Sums of squares for a spin-½ chain with XXZ, YY and X terms

Each site n ∈ ℤ has a spin ½, with Pauli matrices Xₙ, Yₙ, Zₙ, and

H = Σₙ [−XₙXₙ₊₁Zₙ₊₂ + YₙYₙ₊₁ + 0.75 Xₙ].

Bound the ground-state energy per site, e, by writing H as a constant plus squares.

Bounds are rounded outwards (lower ones down, upper ones up), but values after ≈ are rounded to the nearest. Gaps come from the printed numbers.

Term by term, e ≥ −2.75. Anticommuting terms do better: (−X₁X₂Z₃ + Y₃Y₄ + 0.75X₃)² = 2.5625, so e ≥ −√2.5625 ≥ −1.601.

A square A†A has a nonnegative mean, and a Pauli string's lies in [−1, 1]. Write ≃ for equality once summed over translates.
A = 7 + 6X₁ − 7X₂Z₃ + 5iY₃Z₄ − 6X₁X₂Z₃ − 5X₂X₃Z₄ has A†A = 220 + 168X₁ − 120X₂Z₃ − 168X₁X₂Z₃ − 140X₂X₃Z₄ − 120X₁X₂X₃Z₄ ≃ 220 + 168X₁ − 120X₁Z₂ − 308X₁X₂Z₃ − 120X₁X₂X₃Z₄.
B = 6 + 2X₃ + X₂Z₃ + 5Y₃Y₄ − 2iY₃Z₄ − 3X₁X₂Z₃ has B†B = 79 − 6X₁ + 24X₃ + 20X₄ + 12X₂Z₃ + 60Y₃Y₄ + 8Z₃Z₄ − 36X₁X₂Z₃ − 4X₂X₃Z₄ + 12X₁X₂X₃Z₄ ≃ 79 + 38X₁ + 12X₁Z₂ + 60Y₁Y₂ + 8Z₁Z₂ − 40X₁X₂Z₃ + 12X₁X₂X₃Z₄.
C = 5 + 2X₃ − Z₂Z₃ + 4Y₃Y₄ − 3X₁X₂Z₃ has C†C = 55 + 20X₃ − 10Z₂Z₃ + 40Y₃Y₄ − 30X₁X₂Z₃ ≃ 55 + 20X₁ + 40Y₁Y₂ − 10Z₁Z₂ − 30X₁X₂Z₃.
The summand of H is then ≃ (1/948) A†A + (5/474) B†B + (2/237) C†C − 725/474 + (1/316) X₁ + (7/237) Y₁Y₂, so e ≥ −725/474 − 1/316 − 7/237 = −1481/948 ≈ −1.5622.

Matrix-product states of bond dimension χ give e ≤ −1.305 (χ = 2), −1.347 (χ = 4) and −1.359 (χ = 8 to 32). From its unrounded means, the best has ⟨A†A⟩ = 62, ⟨B†B⟩ = 6.65 and ⟨C†C⟩ = 6.5. With their weights these contribute 0.065 + 0.070 + 0.055 = 0.190 to its excess of about 0.203 over −1481/948, and the leftover strings the rest. The best product state found has −1.146, which puts the correlation energy at about 0.213. Gaps to −1.359 below are fractions of that.

A semidefinite program finds the best squares built from all strings, of limited length, in a window of sites, with leftover terms of H bounded by their size:

most factors | most sites spanned | window | strings | e ≥ | gap | time
1 | 1 | 4 | 13 | −2.190 | 390% | 0.01 s
1 | 1 | 12 | 37 | −2.176 | 384% | 0.02 s
2 | 2 | 4 | 40 | −1.531 | 81% | 0.02 s
2 | 2 | 10 | 112 | −1.488 | 61% | 0.3 s
2 | 3 | 6 | 100 | −1.454 | 45% | 0.2 s
3 | 3 | 4 | 112 | −1.455 | 45% | 0.1 s
3 | 3 | 6 | 208 | −1.445 | 40% | 2 s
2 | 3 | 10 | 184 | −1.431 | 34% | 2 s

So −1.431 ≤ e ≤ −1.359. The lower bound comes from the row (2, 3, 10), by a separate certificate that is not printed. The row (2, 3, 6) falls from −1.454 to −1.470 when the squares may not use XₙZₙ₊₁ anywhere, −1.466 without XₙYₙ₊₁, −1.464 without Xₙ, −1.463 without YₙZₙ₊₁, −1.460 without XₙYₙ₊₂, −1.457 without ZₙYₙ₊₁, −1.457 without Zₙ and −1.456 without YₙYₙ₊₁. Other strings, which it uses no more than these, were not tested.

uncertified mean | best row's optimum | trial state
XₙXₙ₊₁Zₙ₊₂ | 0.464 | 0.380
YₙYₙ₊₁ | −0.725 | −0.642
Xₙ | −0.321 | −0.450
XₙZₙ₊₁ | −0.099 | −0.145
ZₙZₙ₊₁ | 0.100 | 0.244
XₙXₙ₊₁Xₙ₊₂Zₙ₊₃ | −0.095 | −0.143